Ground state of 11 particles with the inverse-cube repulsion 1/r³ in a 2D harmonic trap

11 identical classical particles move in 2 dimensions, each with the energy U = ρ²/2 at distance ρ from the centre. Each of the 55 pairs adds v = 1/r³, with r the straight-line distance. Enclose the lowest energy E₀ over all configurations.

Bounds, including the cost of any other n, are rounded outwards (lower ones down, upper ones up). Gaps come from the printed bounds.

The tangent in r² at r = 2.02 gives v ≥ 0.3033 − 0.0446r² (rounded outwards). As Σ_pairs r² ≤ 11 Σρ², each particle is left with U − 0.4906ρ² ≥ 0, and E₀ ≥ 16.68. A regular 11-gon at ρ = 1.84 has the distances 1.037, 1.99, 2.781, 3.347, 3.643. Unrounded, they give v = 0.8973, 0.1270, 0.04649, 0.02666, 0.02069, with U = 1.6928, so E₀ ≤ 30.93.

The best of 600 numerical descents (one mirror line), with its particles grouped by ρ, and with distances and energies from the unrounded positions:
particles | ρ | azimuths φ (°) | nearest r | ΣU | Σv within
3 | 0.725 | 61 180 299 | 1.248 | 0.788 | 1.518
8 | 1.68 to 2.02 | 0 44 90 134 180 226 270 316 | 1.29 to 1.4 | 14.103 | 3.364
Pairs between rows add 5.045. The total, verified and rounded up, gives E₀ ≤ 24.818.

Let K(x, x′) = Σ_m K_m(ρ, ρ′) cos m(φ − φ′). If each K_m is a positive semidefinite form in a few functions of ρ, then Σ_ij K, with i = j included, is a sum of squares. Subtracting it and sharing the one-body terms among the pairs gives E₀ ≥ 55 min [v − 2K(x, x′) + W(x) + W(x′)] with W = [U − K(x, x)]/10. With functions adapted to the trial configuration above, a semidefinite program picks K at sampled positions, and the minimum is then bounded rigorously on small cells, and far out by the growth of U. Its dual, the relaxed optimum, is a pair distribution that no configuration need have. The table gives its (uncertified) particle count and mean ρ in zones cut midway between the rows above. Gaps are relative to 11a|v′(a)| = 14.7, with a = 1.31 the median nearest distance.
functions for m = 0, 1, … | relaxed optimum | lower bound | gap | seconds
3 1 1 | 6.39 at 0.88, 4.61 at 1.84 | 18.58 | 42% | 4.5
4 2 1 1 1 | 0.95 at 1.05, 10.05 at 1.44 | 21.29 | 24% | 5.5
5 3 3 2 2 1 1 | 3.32 at 0.79, 7.68 at 1.86 | 24.515 | 2.1% | 6.0
6 5 4 4 3 3 2 2 1 1 1 | 2.99 at 0.73, 8.01 at 1.87 | 24.790 | 0.19% | 9.1
8 6 6 5 5 5 4 4 3 3 2 2 2 1 1 1 | 2.99 at 0.73, 8.01 at 1.87 | 24.799 | 0.13% | 14

A harmonic costs nothing on a thin ring where its own sum vanishes. On the trial's largest row, the unrounded angles give Σ_ij cos m(φ − φ′) = 0.001, 0.0002, 0.02, 4×10⁻⁵, 0.07, 0.001, 0.05, 63.54, 0.07, 0.004, 0.33, 0.003, 0.43, 0.01 for m = 1 to 14. Of the best kernel's gap of 0.019 (with shares from unrounded values), 19% is the trial's Σ_ij K, led by m = 2 (6%) and m = 3 (6%). Passing from sampled positions to whole cells loses 41%, and the rest is pairs above the minimum.

The number n of particles with ρ < 1.1875 is 3 in the trial and 2.99 in the best kernel's relaxed optimum. Once n is fixed, pairs with two, one or no particles there can have separate minima. For n = 3 a new kernel gives 3 × 0.456578 + 24 × 0.451201 + 28 × 0.450099 ≥ 24.801. One more kernel is made for n = 0 to 2 together and one for n = 4 to 11 together (44 s in all), and each n takes the best bound from any kernel, the earlier ones included:
n | E, at least
0 | 25.329
1 | 25.175
2 | 24.972
3 | 24.801
4 | 24.940
5 | 25.159
6 to 11 | 25.376
Every ground state thus has n = 3, and any other n costs at least 0.12 more. In all, 24.801 ≤ E₀ ≤ 24.818, a gap of 0.12% against the tangent's 55%.